N–H stretches of propargylamine with 3 quanta

In propargylamine (SMILES C#CCN), with the dihedral C–C–N–(lone pair) near 180°, take 2 N–H bonds that share their N atom, namely those of the NH₂ group, and no other motion. With Δrᵢ a bond's extension and Morse parameters a = 2.16 Å⁻¹, let xᵢ = aᵢΔrᵢ ∈ ℝ, pᵢ = −i∂/∂xᵢ and yᵢ = 1 − exp(−xᵢ). Masses, angles and B3LYP/def2-SVP force constants, rounded, give in cm⁻¹

H = 83.7(p₁² + p₂²) − 3.04p₁p₂ + 37500(y₁² + y₂²) − 110y₁y₂.

With eigenvalues E₀ ≤ E₁ ≤ … counted by multiplicity, enclose the cluster E₆ to E₉, in which the bonds share 3 quanta. All claims are about this model, not about experiment.

Bounds, including derived ones and the highest Ritz value, are rounded outwards (lower ones down, upper ones up), and the fraction paid for each cross term is rounded up. Percentages come from the printed numbers.

Uncoupled, the Morse levels are 3543.304(v + ½) − 83.7(v + ½)². In products of those states the cluster's diagonal energies are 13126.5 for |30⟩, |03⟩; 13460.8 for |21⟩, |12⟩. Moving one quantum gives elements such as ⟨30|H|21⟩ = −51.7 and ⟨21|H|12⟩ = −59.8; for harmonic bonds 1 and 2 with a single quantum it would be −1.52·21.17 − 55/21.17 = −34.8, where 21.17 is √(37500/83.7). The eigenvalues of this block are the usual local-mode estimate, and are not bounds.

To count levels, pay for each cross term out of its two squares (2|ab| ≤ a² + b²). That leaves 0.981 of the pᵢ² terms and 0.998 of the yᵢ² terms, so H is at least a sum of Morse oscillators with levels 3505.969(v + ½) − 82.1097(v + ½)². It gives E₆ ≥ 12997.5, which is 118 too low. But it has just 10 states with at most 3 quanta, and the lowest of the others, |04⟩, proves E₁₀ ≥ 15846.5.

That is 2320 above the highest Ritz value in those 10 products, 13526.93, so Temple's inequality, with that Ritz vector's variance, gives E₉ ≥ 13525.06. For the other levels it would divide by spacings inside the cluster. Lehmann's method needs only the outer gap: if (H − λ)(H − 15846.5) is negative on a j-dimensional space, then E_(10−j) > λ. The table gives the distance between Lehmann's and Ritz's bounds before rounding (but with their floating-point margins), for three levels and for the widest in the cluster, which is also given relative to the cluster's spread of 410.

quanta in the basis | functions | E₀ | E₆ | E₉ | widest | widest/spread | time
≤ 3 | 10 | 0.00057 | 1.1 | 1.9 | 2.2 | 0.54% | 20 ms
≤ 5 | 21 | 7.5×10⁻⁶ | 0.21 | 0.13 | 0.39 | 0.095% | 20 ms
≤ 7 | 36 | 3.2×10⁻⁷ | 0.0069 | 0.0031 | 0.0092 | 0.0022% | 30 ms
≤ 9 | 55 | 1.5×10⁻⁷ | 0.00032 | 0.00014 | 0.00034 | 8.3×10⁻⁵% | 50 ms

The best enclosures are 3501.27252 ≤ E₀ ≤ 3501.27253 and the following. The last column is the Ritz state's weight on products with all quanta in one bond, uncertified.

level | enclosure | block's eigenvalue | which is | weight
E₆ | [13115.7091, 13115.7095] | 13116.102 | too high | 0.96
E₇ | [13120.1489, 13120.1492] | 13120.616 | too high | 0.99
E₈ | [13410.7018, 13410.7023] | 13411.357 | too high | 0.03
E₉ | [13526.1489, 13526.1492] | 13526.681 | too high | 0.01

The same calculation encloses the lower clusters. The lowest 2 levels of a cluster span [64.634, 64.635] with 1 quantum, [23.418, 23.419] with 2 and [4.4394, 4.4401] with 3. So for these N–H bonds the span provably shrinks from 1 to 3 quanta.

Gaps and ratios use the printed bounds unless stated. Intermediate decimals and uncertified values are each rounded from full precision.